Using the spin of an open shell in a 2-RDM bound: 7 electrons in 7 orbitals of the cyclohexadienyl radical with its C4–H10 bond stretched to 2.30 Å

The cyclohexadienyl radical (C₆H₇, SMILES C1=C[CH]C=CC1, with its heavy atoms numbered from the left), with its C4–H10 bond stretched from 1.08 to 2.30 Å. Bond lengths in Å: C3–C4 1.40; C4–C5 1.36. We keep 7 electrons in 7 localized ROHF/6-31G orbitals of the doublet, and freeze the other 36. Filled in the mean field: 1 = σ(C3–C4), 2 = σ(C4–H10), 3 = π(C4–C5). Half filled: 4 = p(C1) − p(C3) + p(C5). Empty: 5 = π*(C4–C5), 6 = σ*(C4–H10), 7 = σ*(C3–C4).

H = Σ h_pq E_pq + ½ Σ (pq|rs)(E_pq E_rs − δ_qr E_ps), where E_pq = a_p†a_q + b_p†b_q, and a and b annihilate up and down electrons. Our bounds are for this finite model, defined by these rounded integrals, with h_pq = h_qp, (pq|rs) = (qp|rs) = (rs|pq) and all others zero. Repulsion integrals under 15 were replaced by their mean field. All energies are in millihartree.
h11 = −3345, h22 = −2152, h33 = −2462, h44 = −1889, h55 = −2148, h66 = −2210, h77 = −2181, h12 = −33, h16 = −21, h17 = 172, h26 = −496, h27 = 70, h34 = 102, h35 = −371, h45 = −60, h67 = 51
(11|11) = 732, (11|22) = 312, (11|33) = 414, (11|44) = 363, (11|55) = 428, (11|66) = 381, (11|77) = 668, (22|22) = 436, (22|33) = 281, (22|44) = 194, (22|55) = 291, (22|66) = 444, (22|77) = 307, (33|33) = 420, (33|44) = 292, (33|55) = 433, (33|66) = 331, (33|77) = 405, (44|44) = 339, (44|55) = 301, (44|66) = 218, (44|77) = 369, (55|55) = 466, (55|66) = 350, (55|77) = 428, (66|66) = 494, (66|77) = 378, (77|77) = 662
(12|12) = 16, (13|13) = 35, (14|14) = 21, (15|15) = 23, (16|16) = 24, (17|17) = 150, (26|26) = 169, (34|34) = 56, (35|35) = 112, (37|37) = 17, (45|45) = 58, (47|47) = 17, (56|56) = 16, (57|57) = 27, (67|67) = 23
(11|12) = −16, (11|16) = −23, (11|26) = 134, (11|27) = −37, (11|34) = −61, (11|35) = 101, (11|45) = 48, (22|12) = 20, (22|16) = 22, (22|17) = −52, (22|26) = −16, (22|35) = 68, (33|17) = −56, (33|26) = 105, (33|34) = 33, (33|35) = 43, (33|45) = −31, (33|67) = 19, (44|17) = 51, (44|26) = 53, (44|27) = −17, (44|34) = −34, (44|35) = −15, (44|45) = 34, (55|17) = −65, (55|26) = 117, (55|34) = 37, (55|35) = 41, (55|45) = −36, (55|67) = 18, (66|12) = 19, (66|16) = 19, (66|17) = −80, (66|26) = 28, (66|35) = 92, (77|12) = −16, (77|16) = −20, (77|26) = 132, (77|27) = −32, (77|34) = −58, (77|35) = 92, (77|45) = 56
(12|16) = 19, (12|17) = −20, (13|14) = −20, (13|15) = 21, (13|57) = −28, (14|47) = 17, (14|57) = 15, (15|37) = −18, (15|57) = −19, (16|67) = −18, (17|26) = −43, (17|34) = −36, (17|35) = −59, (17|45) = 39, (26|35) = 47, (34|35) = −26, (34|45) = −54, (35|45) = 28

How cheaply can we narrow the window on the energy E of the lowest doublet, and how much comes from its spin alone? The variational 2-RDM (two-electron reduced density matrix) lower bound, or bootstrap, is a semidefinite program. Its unknowns are the one- and two-body moments (expectation values), and it minimizes ⟨H⟩ under conditions that the true state meets. The moments that it finds, the minimizer, need not be those of any state. They can be taken real, and averaged over spin rotations and the changes of orbitals' signs that leave H unchanged. For an open shell, averaging over rotations makes the program smaller but the bound weaker. We start with the sum rules ⟨N⟩ = 7, ⟨E_pq N⟩ = 7⟨E_pq⟩ and ⟨S²⟩ = ¾, and with ⟨O†O⟩ ≥ 0 for every O that removes two electrons (the P condition), adds two (Q) or moves one (G). Our plan from the start is to take the state with Sz = S in place of the average over rotations. In the first step we compare that with some cheap conditions, and then we set a target for the gap. At each later step we try further conditions, going on to larger ones, up to a limit, if none gains much. We shortlist them by their results, and from that list keep the cheapest that meets the target, or else the cheapest that gains at least half as much as the best.

For orbital 1, say, α1 = a1†a1, β1 = b1†b1, α1′ = 1 − α1, n1 = E11, m1 = 2 − n1, q1 = n1 − 1, S1 is its spin, and z1, s1 and d1 project on zero, single and double occupation. A configuration lists the number of electrons in each orbital. The upper bound comes from a truncated configuration-interaction (CI) trial state, here multireference CISD (up to two electrons moved from 2221000 or 2021020), at −10783.36. Its main configurations, with their weights rounded down, are 2221000 83.7%, 2021020 9.3%, 2211100 2.5%, 2201200 1.5%, 2011120 0.32%, 0221002 0.31%. We build several such states with the help of full CI, which is affordable here, and pick one with a small error. Full CI also guides the search, by showing how much is left to gain. Numbers are computed in floating point unless they are called proved. Proved bounds are rounded outwards. Unproved energies and gains can be off by 1 in their last digit, as we round them so that they add up. Working uses the printed numbers, an expectation value given without working uses the unrounded moments, and a 0 may be a small number rounded.

Step 1. P, Q and G give −10799.27, which leaves a gap of 15.91. We show a few of the moments, rounded, in units of 10⁻³. We mostly pick ones that differ a lot from the trial state's, or that a test below depends on.
moment | meaning | trial state | minimizer
m3n5 | holes in π(C4–C5) times electrons in π*(C4–C5) | 108 | 150
S2·S4 | spin correlation of σ(C4–H10) and orbital 4 | 0 | 46
S2·S6 | spin correlation of σ(C4–H10) and σ*(C4–H10) | −4 | −2
S3·S4 | spin correlation of π(C4–C5) and orbital 4 | −17 | −35
S4·S6 | spin correlation of orbital 4 and σ*(C4–H10) | 0 | 7
E53 | an electron from π(C4–C5) to π*(C4–C5) | −23 | −25
E62E53 | electrons from σ(C4–H10) to σ*(C4–H10) and from π(C4–C5) to π*(C4–C5) | −93 | −162
Against the trial state, the minimizer changes the terms of H that move no electrons by +22.4. Among the others, it saves most on moving an electron from π(C4–C5) to π*(C4–C5) (−7.1), then two electrons from σ(C4–H10) and π(C4–C5) to π*(C4–C5) and σ*(C4–H10) (−6.5), then a pair from σ(C3–C4) to σ*(C3–C4) (−4.6).

In this step we search separately for inequalities that involve the total spin, and reserve up to two numbered tests for them, even if other kinds of test promise more. To find the other numbered tests, we scan thousands of simple inequalities and equations at the minimizer, and pick a few that it breaks, favouring short ones with a large estimated gain. For contrast, we sometimes add one that it meets.

(1) While σ(C4–H10) holds one electron, the other orbitals have spin 0 or 1, to make ½ in all. Then S2·S = ½(S² + S2² − (S − S2)²) is ¾ or −¼. So S2·S ≤ ¾ s2.
⟨S2·S⟩ = ⟨¾ s2 + S1·S2 + S2·S3 + S2·S4 + S2·S5 + S2·S6 + S2·S7⟩ = ¾(7) + 1 + (−2) + 46 + (−1) + (−2) + (−1) ≈ 46
⟨¾ s2 − S2·S⟩ = ¾(7) − 46 ≈ −41, which is impossible. The trial state gives 3.9.

(2) Let T = S2 + S6, the spin of σ(C4–H10) and σ*(C4–H10), and R = S − T. They must couple to spin ½, so T·S = ½(S² + T² − R²) is 0 if T² = 0, and otherwise has these ranges: T² = ¾, −¼ to ¾; T² = 2, −½ to 1. So T² − T·S ≥ 0.
⟨T·R⟩ = ⟨S1·S2 + S2·S3 + S2·S4 + S2·S5 + S2·S7 + S1·S6 + S3·S6 + S4·S6 + S5·S6 + S6·S7⟩ = 1 + (−2) + 46 + (−1) + (−1) + (−1) + 0 + 7 + 4 + 0 = 53
With T·S = T² + T·R, ⟨T² − T·S⟩ = ⟨−T·R⟩ = −53, which is impossible. The trial state gives 1.

(3) An odd number of electrons in π(C4–C5), orbital 4 and π*(C4–C5) leaves a net spin. With Y = m3 − q4 − n5 and T = S3 + S4 + S5, Y + 2Tz is odd, so its square is at least 1, and averaging over rotations gives 3Y² + 4T² ≥ 3.
⟨Y²⟩ = ⟨1 + m3 + n5 + 2 z3 − s4 + 2 d5 − 2 m3q4 − 2 m3n5 + 2 q4n5⟩ = 1000 + 92 + 86 + 2(39) − 968 + 2(35) − 2(22) − 2(150) + 2(−7) = 0
⟨T²⟩ = ⟨¾ s3 + ¾ s4 + ¾ s5 + 2 S3·S4 + 2 S3·S5 + 2 S4·S5⟩ = ¾(15) + ¾(968) + ¾(15) + 2(−35) + 2(1) + 2(−28) = 624.5
⟨3Y² + 4T² − 3⟩ = 3(0) + 4(624.5) − 3000 = −502, which is impossible. The trial state gives 10.5.

Erdahl's T1 condition is ⟨O†O + OO†⟩ ≥ 0 for any sum O of products of three annihilators. The three-body terms cancel. T2 is like T1, but for products of a creator followed by two annihilators. T2′ extends T2 by letting each of its two squares add its own single annihilators, on any of the same orbitals, to O. Braces limit O to some orbitals. Three sets in braces give the orbitals for each of O's three factors. Doublet or quartet limits O to that spin.
A condition's cost is its number of Lagrange multipliers: one for an equation or inequality, and r(r + 1)/2 for each spin block with r rows, which makes 3724 for P, Q and G. Its least eigenvalue is that of its matrix at the current minimizer, in the moments' units, with a row for each distinct product of operators. Its gain is the rise in the bound when we add it and solve again.
Instead of averaging over rotations, we can take the member |ψ⟩ of the multiplet with Sz = S. Its up and down moments are then separate unknowns, the sum rules say that N↑ − 4, N↓ − 3 and S₊ = Σ a_p†b_p annihilate it, and each block has one change in Sz instead of one spin.
To search for good orbitals for a type of condition, we estimate the gains of many choices, solve with up to three of the most promising, and list the best. Other candidates may just take the orbitals of a numbered test. In all we solve with 16 conditions, and list 10.
condition | cost | least eigenvalue | gain
(1) alone | 1 | – | 0.18
(3) alone | 1 | – | 2.69
(2) alone | 1 | – | 1.92
(1) for every choice of orbitals | 7 | – | 1.56
(2) for every choice of orbitals | 21 | – | 1.92
T2 on {3,4,5}†{3,5}{3,4,5} | 345 | −28 | 4.34
T2′ on {3,4,5} | 606 | −29 | 4.58
T1 on {1,3,4,5,7} | 875 | −21 | 7.28
quartet T2 on {1,3,4,5,7} | 1275 | −29 | 5.44
P, Q and G for Sz = S | 10675 | – | 7.50
Taking Sz = S gains most in this table, but we put a low cap on the others' cost. Adding all of T1 instead would gain 10.79 at a cost of 6958. As planned, we take Sz = S from now on, and the gap falls to 8.41. We set a target of 3.

Step 2. The unit is now 10⁻⁴.
moment | meaning | trial state | minimizer
z1 | σ(C3–C4) empty | 37 | 72
m1n5 | holes in σ(C3–C4) times electrons in π*(C4–C5) | 42 | 161
m3n6 | holes in π(C4–C5) times electrons in σ*(C4–H10) | 193 | 732
α4 − β4 | spin density of orbital 4 | 9525 | 9322
α6 − β6 | spin density of σ*(C4–H10) | 1 | 106

The negative eigenvalues of the whole T1 matrix, over spin orbitals, add up to −3084 in those units, with most weight on products of the orbitals 356 (8%), 244 (6%), 256 (5%) and 345 (4%). Those of T2 add up to −13840, led by 2†35 (2%), 6†26 (2%), 2†26 (2%) and 2†36 (2%).

(4) This tests the amplitude for moving an electron from σ(C3–C4) to σ*(C3–C4) with the T2 operators u = a1†b1b7 and v = a4†b1b4, writing (u,v) for ⟨u†v + vu†⟩.
(u,u) = ⟨α1′β1β7 + α1β1′β7′⟩ = ⟨β1′ − α1′β1′ + α1′β7 − β1′β7⟩ = 94 − 72 + 66 − 89 = −1, which is already impossible
(v,v) = ⟨β1α4′β4 + β1′α4β4′⟩ = ⟨β4 + β1′α4 − β1′β4 − α4β4⟩ = 338 + 66 − 28 − 63 = 313
(u,v) = ⟨−a4†b7†b4a1⟩ = 72
For O = 6u − v, (O,O) = 36(−1) + 313 − 12(72) = −587, which is impossible. The trial state gives 169.

(5) In a doublet, the spins of σ(C4–H10) and σ*(C4–H10) are correlated equally along every axis, since S2·S6 − 3 S2z S6z has spin 2, which can't couple ½ to ½.
⟨S2·S6 − 3 S2z S6z⟩ = ⟨½ α2′α6 − ½ β2′α6 − ½ α2′β6 − a2†b6†b2a6 + ½ β2′β6⟩ = ½(1053) − ½(1120) − ½(1032) − 16 + ½(1063) = −34, which is impossible.

(6) X = α5 + α7 − α1′ takes integer values, so X(X − 1) ≥ 0.
⟨½X(X − 1)⟩ = ⟨α1′ − α1′α5 − α1′α7 + α5α7⟩ = 97 − 41 − 93 + 19 = −18, which is impossible. The trial state gives 1.2.

We can ask that a few orbitals have a positive reduced density matrix, with only the electron numbers and spins that the other orbitals can complete. Its higher moments are new unknowns, shared with any other condition on those orbitals. Spin-resolved P, Q and G count only the part of O|ψ⟩ whose spin equals its Sz = M ≥ 0. With O′ = [S₊, O] and O″ = [S₊, O′], its squared norm is ⟨O†O⟩ − ⟨O′†O′⟩/(2M + 2) + ⟨O″†O″⟩/(2(2M + 2)(2M + 3)). The quadrupole sum rules say that all two-body operators of spin 2 have zero expectation in a doublet.
We solve with 13 conditions, and list 10.
condition | cost | least eigenvalue | gain
(6) alone | 1 | – | 0.08
(6) for every choice of orbitals | 35 | – | 0.12
T2 on {1,4}†{1}{4,7} | 176 | −18 | 0.31
quadrupole sum rules | 231 | – | 0.91
density matrix of {1,2,6} | 232 | – | 0.65
T2 on {3,4,5} | 1422 | −67 | 0.53
spin-resolved P | 1456 | −81 | 0.18
spin-resolved Q | 1456 | −158 | 0.19
T1 on {1,3,4,5,7} | 2660 | −70 | 2.24
spin-resolved G | 6076 | −156 | 1.17
We keep T1 on {1,3,4,5,7}, and the gap falls to 6.17.

Step 3.
moment | meaning | trial state | minimizer
m1n6 | holes in σ(C3–C4) times electrons in σ*(C4–H10) | 39 | 232
m3n6 | holes in π(C4–C5) times electrons in σ*(C4–H10) | 193 | 643
α4 − β4 | spin density of orbital 4 | 9525 | 9378
α6 − β6 | spin density of σ*(C4–H10) | 1 | 68
E62E53 | electrons from σ(C4–H10) to σ*(C4–H10) and from π(C4–C5) to π*(C4–C5) | −927 | −1299

The negative eigenvalues of T1 add up to −2069, led by 167 (9%), 244 (9%), 356 (8%) and 256 (6%). Those of T2 add up to −9063, led by 6†24 (3%), 6†26 (3%), 2†17 (3%) and 2†26 (2%).

(7) X = α6 + α7 − α1′ takes integer values, so X(X − 1) ≥ 0.
⟨½X(X − 1)⟩ = ⟨α1′ − α1′α6 − α1′α7 + α6α7⟩ = 91 − 68 − 82 + 29 = −30, which is impossible. The trial state gives 4.8.

We solve with 16 conditions, and list 11.
condition | cost | least eigenvalue | gain
(7) alone | 1 | – | 0.05
quadrupole sum rules | 231 | – | 0.29
T1 on {1,2,6,7} | 620 | −44 | 0.99
T2 on {1,2,7} | 1422 | −32 | 0.14
spin-resolved Q | 1456 | −134 | 0.10
spin-resolved P | 1456 | −25 | 0.04
T2 on {1,3,5,6}†{2,4,6}{2,4,6} | 2508 | −59 | 0.14
T1 on {1,2,5,6,7} | 2660 | −49 | 1.39
T2 on {2,3,4,5,6,7}†{2,4,6}{2,4,6} | 5598 | −79 | 0.18
spin-resolved G | 6076 | −102 | 0.48
T1 on {1,2,3}{2,4,6}{2,4,5,6,7} | 7194 | −97 | 0.88
We keep T1 on {1,2,6,7}, and the gap falls to 5.18.

Step 4.
moment | meaning | trial state | minimizer
m3n6 | holes in π(C4–C5) times electrons in σ*(C4–H10) | 193 | 644
q4n6 | excess electrons in orbital 4 times electrons in σ*(C4–H10) | 2 | 195
α4 − β4 | spin density of orbital 4 | 9525 | 9392
α6 − β6 | spin density of σ*(C4–H10) | 1 | 53
E62E53 | electrons from σ(C4–H10) to σ*(C4–H10) and from π(C4–C5) to π*(C4–C5) | −927 | −1307
Against the trial state, the minimizer changes the terms of H that move no electrons by +10.0. Among the others, it saves most on moving two electrons from σ(C4–H10) and π(C4–C5) to π*(C4–C5) and σ*(C4–H10) (−3.6), then a pair from σ(C3–C4) to σ*(C3–C4) (−2.2), then an electron from π(C4–C5) to π*(C4–C5) (−2.0).

The negative eigenvalues of T1 add up to −1932, led by 356 (12%), 244 (8%), 256 (7%) and 246 (5%). Those of T2 add up to −8509, led by 2†35 (3%), 6†24 (3%), 6†26 (3%) and 2†26 (2%).

(8) This tests the amplitude for moving an electron from π(C4–C5) to orbital 4 with the T2 operators u = b6†a4b4 and v = b6†b3a4.
(u,u) = ⟨α4β4β6′ + α4′β4′β6⟩ = ⟨β6 + α4β4 − α4β6 − β4β6⟩ = 1070 + 67 − 1042 − 131 = −36, which is already impossible
(v,v) = ⟨β3α4β6′ + β3′α4′β6⟩ = ⟨α4 − β3′α4 + β3′β6 − α4β6⟩ = 9702 − 309 + 223 − 1042 = 8574
(u,v) = ⟨−b4†b3α4 + b4†b3β6⟩ = −(−595) + (−86) = 509
For O = 16u − v, (O,O) = 256(−36) + 8574 − 32(509) = −16930, which is impossible. The trial state gives 6350. Mixing in 16930/23280 ≈ 73% of the trial state would repair it, so alone it can close at most that much of the gap.

(9) In a doublet, the spins of orbital 4 and σ*(C4–H10) are correlated equally along every axis, since 3 S4z S6z − S4·S6 has spin 2, which can't couple ½ to ½.
⟨3 S4z S6z − S4·S6⟩ = ⟨½ α4α6 − ½ β4α6 − ½ α4β6 + a4†b6†b4a6 + ½ β4β6⟩ = ½(999) − ½(217) − ½(1042) + 12 + ½(131) = −52.5, which is impossible.

We solve with 15 conditions, and list 12. From a long list like this one we also drop some at random, but never the best of all.
condition | cost | least eigenvalue | gain
(8) alone | 1 | – | 0.05
(8) for every choice of orbitals | 210 | – | 0.05
quadrupole sum rules | 231 | – | 0.17
density matrices of {2,4,6}, {2,5,6}, {3,4,5} and {3,4,6} | 928 | – | 0.26
T2 on {2,6,7}†{3,4,5}{3,4,5} | 1422 | −104 | 0.24
spin-resolved P | 1456 | −22 | 0.03
spin-resolved Q | 1456 | −132 | 0.08
spin-resolved G | 6076 | −104 | 0.30
T1 on {2,3,4,5}{2,3,4,6}{4,5,6,7} | 7062 | −124 | 0.65
T1 on {1,3,4,5,6,7} | 8610 | −107 | 1.14
T2 on {2,3,5,6}†{2,3,4}{2,3,4,5,6} | 15852 | −125 | 0.49
T2′ on {2,4,5,6}†{2,4,6}{2,3,4,5,6} | 18362 | −136 | 0.48
We keep T1 on {2,3,4,5}{2,3,4,6}{4,5,6,7}, and the gap falls to 4.53.

Step 5.
moment | meaning | trial state | minimizer
m3 | holes in π(C4–C5) | 759 | 860
m3n7 | holes in π(C4–C5) times electrons in σ*(C3–C4) | 39 | 92
α4 − β4 | spin density of orbital 4 | 9525 | 9392
α6 − β6 | spin density of σ*(C4–H10) | 1 | 45
E62E53 | electrons from σ(C4–H10) to σ*(C4–H10) and from π(C4–C5) to π*(C4–C5) | −927 | −1195

The negative eigenvalues of T1 add up to −466, led by 137 (12%), 147 (7%), 167 (6%) and 127 (5%). Those of T2 add up to −2366, led by 5†17 (3%), 6†17 (2%), 5†35 (2%) and 6†26 (2%).

(10) W = 8 S1·S7 + 5 S1·S3 vanishes unless σ(C3–C4) has an unpaired electron. If only orbital 7 has one too, W ≥ −6, and if only 3 has, W ≥ −15/4. If both have, W is 13/4 in the quartet and −27/4 or ¼ in the doublets. So W ≥ −(27/4) s1.
⟨(27/4) s1 + 8 S1·S7 + 5 S1·S3⟩ = (27/4)(58) + 8(−33) + 5(−17) = 42.5, so it holds. The trial state gives 91.

(11) This tests the amplitude for moving an electron from σ*(C4–H10) to σ*(C3–C4) with the T1 operators u = b1a3b7, v = a1b1b5, w = b1b3a7 and x = b1a3b6.
(u,u) = ⟨β1α3β7 + β1′α3′β7′⟩ = ⟨β7 + β1′α3′ − β1′β7 − α3′β7⟩ = 85 + 18 − 72 − 22 = 9
(v,v) = ⟨α1β1β5 + α1′β1′β5′⟩ = ⟨β5 + α1′β1′ − α1′β5 − β1′β5⟩ = 275 + 52 − 23 − 14 = 290
(w,w) = ⟨β1β3α7 + β1′β3′α7′⟩ = ⟨α7 + β1′β3′ − β1′α7 − β3′α7⟩ = 90 + 18 − 51 − 34 = 23
(x,x) = ⟨β1α3β6 + β1′α3′β6′⟩ = ⟨β6 + β1′α3′ − β1′β6 − α3′β6⟩ = 1065 + 18 − 21 − 44 = 1018
(u,v) = ⟨−a3†b7†b5a1⟩ = −40
(u,w) = ⟨−a3†b7†b3a7⟩ = 7
(u,x) = ⟨b7†b6 − b7†b6β1′ − b7†b6α3′⟩ = −109 − (−7) − (−2) = −100
(v,w) = ⟨a7†b3†b5a1⟩ = −14
(v,x) = ⟨−a3†b6†b5a1⟩ = −1
(w,x) = ⟨−a7†b3†b6a3⟩ = 1
For O = 13u + 2v − 2w + x, (O,O) = 169(9) + 4(290) + 4(23) + 1018 + 52(−40) − 52(7) + 26(−100) − 8(−14) + 4(−1) − 4(1) = −1149, which is impossible. The trial state gives 420. So alone it can close at most 1149/1569 ≈ 73% of the gap.

(12) In a doublet, the spins of π(C4–C5) and π*(C4–C5) are correlated equally along every axis, since 3 S3z S5z − S3·S5 has spin 2, which can't couple ½ to ½.
⟨3 S3z S5z − S3·S5⟩ = ⟨−½ α3′α5 + ½ β3′α5 + ½ α3′β5 + a3†b5†b3a5 − ½ β3′β5⟩ = −½(307) + ½(423) + ½(184) + (−25) − ½(267) = −8.5, which is impossible.

We solve with 13 conditions, and list 12.
condition | cost | least eigenvalue | gain
(11) alone | 1 | – | 0.04
(11) with any coefficients | 10 | −7.3 | 0.04
quadrupole sum rules | 231 | – | 0.15
density matrix of {1,4,7} | 232 | – | 0.05
spin-resolved Q | 1456 | −21 | 0.03
spin-resolved P | 1456 | −15 | 0.03
spin-resolved G | 6076 | −28 | 0.23
T1 on {1,5}{1,4,6,7}{1,2,3,4,5,7} | 7524 | −12 | 0.40
T1 on {1,3,4,5,6,7} | 8610 | −14 | 0.74
T2 on {1,3,5,7}†{1,4,5}{1,3,4,7} | 14904 | −10 | 0.26
all of T1 | 23016 | −21 | 1.24
T2 on {1,3,4,5,6,7}†{1,3,4,5}{1,3,5,7} | 43062 | −21 | 0.78
We keep T1 on {1,3,4,5,6,7}, and the gap falls to 3.79.

Step 6.
moment | meaning | trial state | minimizer
m3 | holes in π(C4–C5) | 759 | 857
n5 | electrons in π*(C4–C5) | 756 | 838
α3 − β3 | spin density of π(C4–C5) | 198 | 233
α4 − β4 | spin density of orbital 4 | 9525 | 9412
E62E53 | electrons from σ(C4–H10) to σ*(C4–H10) and from π(C4–C5) to π*(C4–C5) | −927 | −1191

The negative eigenvalues of T1 add up to −227, led by 137 (8%), 127 (7%), 135 (6%) and 147 (5%). Those of T2 add up to −1302, led by 6†26 (4%), 2†26 (4%), 5†35 (3%) and 2†17 (2%).

condition | cost | least eigenvalue | gain
quadrupole sum rules | 231 | – | 0.08
spin-resolved P | 1456 | −6.1 | 0.01
spin-resolved Q | 1456 | −12 | 0.00
spin-resolved G | 6076 | −24 | 0.12
T2 on {1,2,3,5,6,7}†{2,6}{1,2,3,6} | 11436 | −15 | 0.11
all of T1 | 23016 | −13 | 0.50
We keep all of T1, and the gap falls to 3.29.

We stop here, at our limit of six steps.

The bound falls short of the target. All three spin-resolved conditions and the quadrupole sum rules, in place of our additions, would leave 6.78. Leaving out each addition in turn would lose 0.00, 0.00, 0.00, 0.00 and 0.50. For comparison, P, Q and G for Sz = S would leave 1.77 with all of T2′ at a cost of 276276.

For the conditions that we kept, the Lagrange multipliers write H as a constant plus terms with nonnegative expectation values (a sum-of-squares certificate, too long to print). Rounding them and the trial state, checking in exact arithmetic and rounding the result outwards proves −10786.66 ≤ E ≤ −10783.36.
Evaluating the certificate in the trial state shows where the remaining gap is, rounded so as to add up: 0.20 in P, 0.11 in Q, 2.16 in G and 0.82 in all of T1. The other conditions have under 0.01 each. Full CI gives −10784.89, so 1.53 of the gap is the trial state's own error.